Sturmian bounds for LiHeH₄⁸⁺ as a piece of the face-centred cubic lattice

Nuclei 1–6, of charges 1, 1, 1, 3, 1, 2, are fixed at (0,1,0), (1,0,0), (1,1,1), (2,1,0), (2,2,1) and (3,1,1), in units of 1.5/√2. An electron in ℝ³, at distances r₁, …, r₆ from them, has H = −½Δ − 1/r₁ − 1/r₂ − 1/r₃ − 3/r₄ − 1/r₅ − 2/r₆ in atomic units. We enclose its ground energy E.

Bounds are rounded outwards (lower ones down, upper ones up), and the ratios Mv/v up for E's lower bound and down for its upper one. Gaps and percentages of −E come from the printed bounds.

The point group is C₁, and no two sites are equivalent. The table gives the distances Rᵢⱼ, the potential of the other charges Zⱼ, and ⟨H⟩ (rounded up) in each nucleus's own 1s orbital. Distances, overlaps and matrices are shown rounded, but used unrounded.
site | to 1 | to 2 | to 3 | to 4 | to 5 | to 6 | Σ Zⱼ/Rᵢⱼ | 1s energy
1 | 0 | 1.5 | 1.5 | 2.12 | 2.60 | 3.35 | 3.73 | −3.98
2 | 1.5 | 0 | 1.5 | 1.5 | 2.60 | 2.60 | 4.49 | −4.55
3 | 1.5 | 1.5 | 0 | 1.5 | 1.5 | 2.12 | 4.94 | −4.90
4 | 2.12 | 1.5 | 1.5 | 0 | 1.5 | 1.5 | 3.80 | −8.30
5 | 2.60 | 2.60 | 1.5 | 1.5 | 0 | 1.5 | 4.77 | −4.75
6 | 3.35 | 2.60 | 2.12 | 1.5 | 1.5 | 0 | 3.82 | −5.79
Site 4 gives E ≤ −8.30, and merging all 9 units of charge gives E ≥ −40.5.

In the inner product of −½Δ + k²/2, k/rᵢ = Σₙ Pᵢₙ/n, where Pᵢₙ projects on the n² Sturmians of shell n about site i (hydrogen orbitals, all with exponent k). So H ≥ −k²/2 exactly when K = Σ ZᵢPᵢₙ/n is at most k (Birman–Schwinger). Past shell N, replacing 1/n by 1/(N+1) raises K and gives a lower bound on E, while replacing it by 0 gives an upper bound. As Σₙ Pᵢₙ = 1, either leaves a finite matrix.

For N = 1, K ≤ 4.5 + ½Σ ZᵢPᵢ₁, and that sum's nonzero eigenvalues are those of Mᵢⱼ = S(Rᵢⱼ)Zⱼ, with the overlap S(R) = (1+kR)e^(−kR). For a positive v, the top one lies between the least and greatest (Mv)ᵢ/vᵢ (Collatz–Wielandt). At k = 6.1, S(1.5) = 0.0011 and the rest are under 0.0005. With v = 1 the greatest ratio is 3.006. So K ≤ 4.5 + 3.006/2 ≤ 6.1, and E ≥ −18.605.
For the upper bound, K ≥ Σ ZᵢPᵢ₁. At k = 3, S(1.5) = 0.061, S(2.12) = 0.013, S(2.60) = 0.0036 and the rest are under 0.0005. Here are M and a v:
M | 1 | 2 | 3 | 4 | 5 | 6 | v | Mv/v
1 | 1 | 0.061 | 0.061 | 0.038 | 0.004 | 0.001 | 0 | –
2 | 0.061 | 1 | 0.061 | 0.183 | 0.004 | 0.007 | 0 | –
3 | 0.061 | 0.061 | 1 | 0.183 | 0.061 | 0.025 | 0 | –
4 | 0.013 | 0.061 | 0.061 | 3 | 0.061 | 0.122 | 6 | 3.020
5 | 0.004 | 0.004 | 0.061 | 0.183 | 1 | 0.122 | 0 | –
6 | <0.001 | 0.004 | 0.013 | 0.183 | 0.061 | 2 | 1 | 3.099
So K reaches 3.020 ≥ 3, and E ≤ −4.5.

More shells, with k tuned, give these bounds in interval arithmetic.
N | functions | tail 9/(N+1) | lower | upper | gap/(−E) | time
1 | 6 | 9/2 | −18.1 | −4.6 | 164% | 30 ms
2 | 30 | 3 | −12.6 | −5.1 | 91% | 20 ms
3 | 84 | 9/4 | −10.3 | −6.2 | 50% | 40 ms
4 | 180 | 9/5 | −9.22 | −7.16 | 25% | 70 ms
6 | 546 | 9/7 | −8.64 | −7.96 | 8.3% | 0.3 s
8 | 1224 | 1 | −8.49 | −8.17 | 3.9% | 1.5 s
9 | 1710 | 9/10 | −8.45 | −8.22 | 2.8% | 2.8 s
From N = 6 to 9 the gap falls like N^−2.7. At N = 9 the printed upper bound still doesn't beat site 4's single orbital, −8.30. An uncertified Ritz calculation in 312 Gaussians gives −8.36.

A cut only misprices the weight beyond it. Here, uncertified, are the N = 9 trial state's weights ⟨Pᵢₙ⟩ in percent, the Gaussians' ⟨1/rᵢ⟩ = −∂E/∂Zᵢ, and the same derivative of the N = 2 lower bound.
site | n=1 | 2 | 3 | 4 | 5 | 6 | 7 | 8 | n>8 | ⟨1/rᵢ⟩ | at N=2
1 | <0.1 | 0.2 | 1.7 | 8.5 | 21.0 | 25.2 | 14.3 | 7.4 | 21.7 | 0.473 | 1.66
2 | 0.3 | 3.0 | 14.4 | 30.1 | 24.6 | 9.1 | 5.1 | 2.9 | 10.5 | 0.668 | 1.66
3 | 0.5 | 4.1 | 16.9 | 30.9 | 21.4 | 7.6 | 5.3 | 2.9 | 10.4 | 0.693 | 1.66
4 | 85.5 | 12.9 | 1.3 | 0.2 | 0.1 | <0.1 | <0.1 | <0.1 | <0.1 | 2.93 | 4.99
5 | 0.5 | 4.1 | 16.9 | 30.6 | 21.2 | 7.9 | 5.4 | 3.0 | 10.4 | 0.692 | 1.66
6 | 1.0 | 4.3 | 16.0 | 29.7 | 22.1 | 8.2 | 5.3 | 3.0 | 10.4 | 0.700 | 1.66
So ⟨−½Δ⟩ ≈ −8.356 + 0.473 + 0.668 + 0.693 + 3×2.93 + 0.692 + 2×0.700 ≈ 4.4. Cutting only some sites from 6 shells to 2 drops the lower bound from −8.634 to −9.604 for {6} (12% of −E), −9.229 for {1} (7.2%), −9.091 for {2} (5.6%), −9.080 for {3} (5.4%), −9.080 for {5} (5.4%) and −8.638 for {4} (0.049%).